Sturmian bounds for H₁₂¹¹⁺ as a dodecagon

Nuclei 1–12, each of charge 1, are fixed in order around a regular dodecagon of side 0.8 about the origin of the xy plane, with 1 on the x axis. An electron in ℝ³, at distances r₁, …, r₁₂ from them, has H = −½Δ − 1/r₁ − … − 1/r₁₂ in atomic units. We enclose its ground energy E.

Bounds are rounded outwards (lower ones down, upper ones up). Gaps come from the printed bounds.

The point group D₁₂h makes all 12 sites equivalent. The table gives the distances Rᵢⱼ, the potential of the other charges Zⱼ, and ⟨H⟩ (rounded up) in each nucleus's own 1s orbital. Distances, overlaps and matrices are shown rounded, but used unrounded.
site | to 1–12 | Σ Zⱼ/Rᵢⱼ | 1s energy
1 | 0.8 (×2), 1.55 (×2), 2.19 (×2), 2.68 (×2), 2.99 (×2), 3.09 | 6.45 | −5.83
Site 1 gives E ≤ −5.83, and merging all 12 units of charge gives E ≥ −72.

In the inner product of −½Δ + k²/2, k/rᵢ = Σₙ Pᵢₙ/n, where Pᵢₙ projects on the n² Sturmians of shell n about site i (hydrogen orbitals, all with exponent k). So H ≥ −k²/2 exactly when K = Σ ZᵢPᵢₙ/n is at most k (Birman–Schwinger). Past shell N, replacing 1/n by 1/(N+1) raises K and gives a lower bound on E, while replacing it by 0 gives an upper bound. As Σₙ Pᵢₙ = 1, either leaves a finite matrix.

For N = 1, K ≤ 6 + ½Σ ZᵢPᵢ₁, and that sum's nonzero eigenvalues are those of Mᵢⱼ = S(Rᵢⱼ)Zⱼ, with the overlap S(R) = (1+kR)e^(−kR). For a positive v, the top one lies between the least and greatest (Mv)ᵢ/vᵢ (Collatz–Wielandt). At k = 6.6, S(0.8) = 0.032 and the rest are under 0.0005. Each row sums to 1 + 2×0.032 + …, which unrounded is at most 1.065. So K ≤ 6 + 1.065/2 ≤ 6.6, and E ≥ −21.78.
For the upper bound, K ≥ Σ ZᵢPᵢ₁. At k = 2.25, S(0.8) = 0.463, S(1.55) = 0.138, S(2.19) = 0.043, S(2.68) = 0.017, S(2.99) = 0.0093 and S(3.09) = 0.0076. Each row sums to 1 + 2×0.463 + 2×0.138 + 2×0.043 + 2×0.017 + 2×0.0093 + 0.0076, which unrounded is at least 2.349. So K reaches 2.349 ≥ 2.25, and E ≤ −2.53125.

For N = 2, K ≤ 4 + Σ Zᵢ(2Pᵢ₁/3 + Pᵢ₂/6). The ground state is positive, hence symmetric, which leaves 3 functions: the 1s, the 2s and the 2p that points away from the centroid, each summed over equivalent sites and divided by the root of their number. With w = kR, overlaps along a bond are e^(−w) times −2w²/3 (1s, 2s), 1+w−2w²/3+w³/3 (2s, 2s), 2w(1+w)/3 (1s, facing 2p), w(1+w−w²)/3 (2s, facing 2p), 1+w−w³/3 (parallel 2pσ) and 1+w+w²/3 (2pπ). At k = 4.9, let G be the Gram matrix, and d be 4.9 − 4 divided by 2Zᵢ/3 or Zᵢ/6. Then G ≤ diag(d) proves K ≤ k.
G | 1s | 2s | 2p | d
1s | 1.205 | −0.450 | −0.158 | 1.35
2s | −0.450 | 1.723 | 0.219 | 5.4
2p | −0.158 | 0.219 | 1.482 | 5.4
diag(d) − G has the positive pivots 0.145, 2.28 and 3.53, so E ≥ −12.005.

More shells, with k tuned, give these bounds in interval arithmetic. Only functions invariant under D₁₂h are needed, as the ground state is positive.
N | functions | tail 12/(N+1) | lower | upper | gap/(−E) | time
1 | 1 | 6 | −21.4 | −2.6 | 258% | 10 ms
2 | 3 | 4 | −11.8 | −3.8 | 110% | 10 ms
3 | 7 | 3 | −8.92 | −5.01 | 54% | 8 ms
4 | 13 | 12/5 | −7.86 | −6.01 | 25% | 9 ms
6 | 34 | 12/7 | −7.37 | −7.01 | 4.9% | 10 ms
8 | 70 | 4/3 | −7.314 | −7.239 | 1.0% | 20 ms
12 | 203 | 12/13 | −7.299 | −7.285 | 0.19% | 90 ms
16 | 444 | 12/17 | −7.2964 | −7.2913 | 0.070% | 0.3 s
20 | 825 | 4/7 | −7.2956 | −7.2929 | 0.037% | 1.2 s
From N = 12 to 20 the gap falls like N^−3.2. The upper bound passes site 1's −5.83 by N = 4. An uncertified Ritz calculation in 552 Gaussians gives −7.2944.

A cut only misprices the weight beyond it. Here, uncertified, are the N = 20 trial state's weights ⟨Pᵢₙ⟩ in percent, the Gaussians' ⟨1/rᵢ⟩ = −∂E/∂Zᵢ, and the same derivative of the N = 2 lower bound.
site | n=1 | 2 | 3 | 4 | 5 | 6 | n>6 | ⟨1/rᵢ⟩ | at N=2
1 | 7.2 | 14.0 | 17.4 | 18.1 | 17.2 | 13.4 | 12.7 | 0.698 | 1.73
So ⟨−½Δ⟩ ≈ −7.294 + 12×0.698 ≈ 1.1.

Multiplying every length by t, at N = 20, with the nuclear repulsion U ≥ 38.69/t:
t | E | gap/(−E) | E + U at least
0.25 | [−21.9215, −21.9202] | 0.0059% | 132
0.5 | [−12.9649, −12.9633] | 0.012% | 64.4
0.75 | [−9.3008, −9.2987] | 0.023% | 42.2
1 | [−7.2956, −7.2929] | 0.037% | 31.3
1.25 | [−6.0277, −6.0241] | 0.060% | 24.9
1.5 | [−5.1528, −5.1481] | 0.091% | 20.6
2 | [−4.0229, −4.0155] | 0.18% | 15.3
E rises with t (Lieb–Simon), so each row's lower bound holds out to the next, starting from −72 at t = 0. That keeps E + U above hydrogen's −0.5 for all t ≤ 2.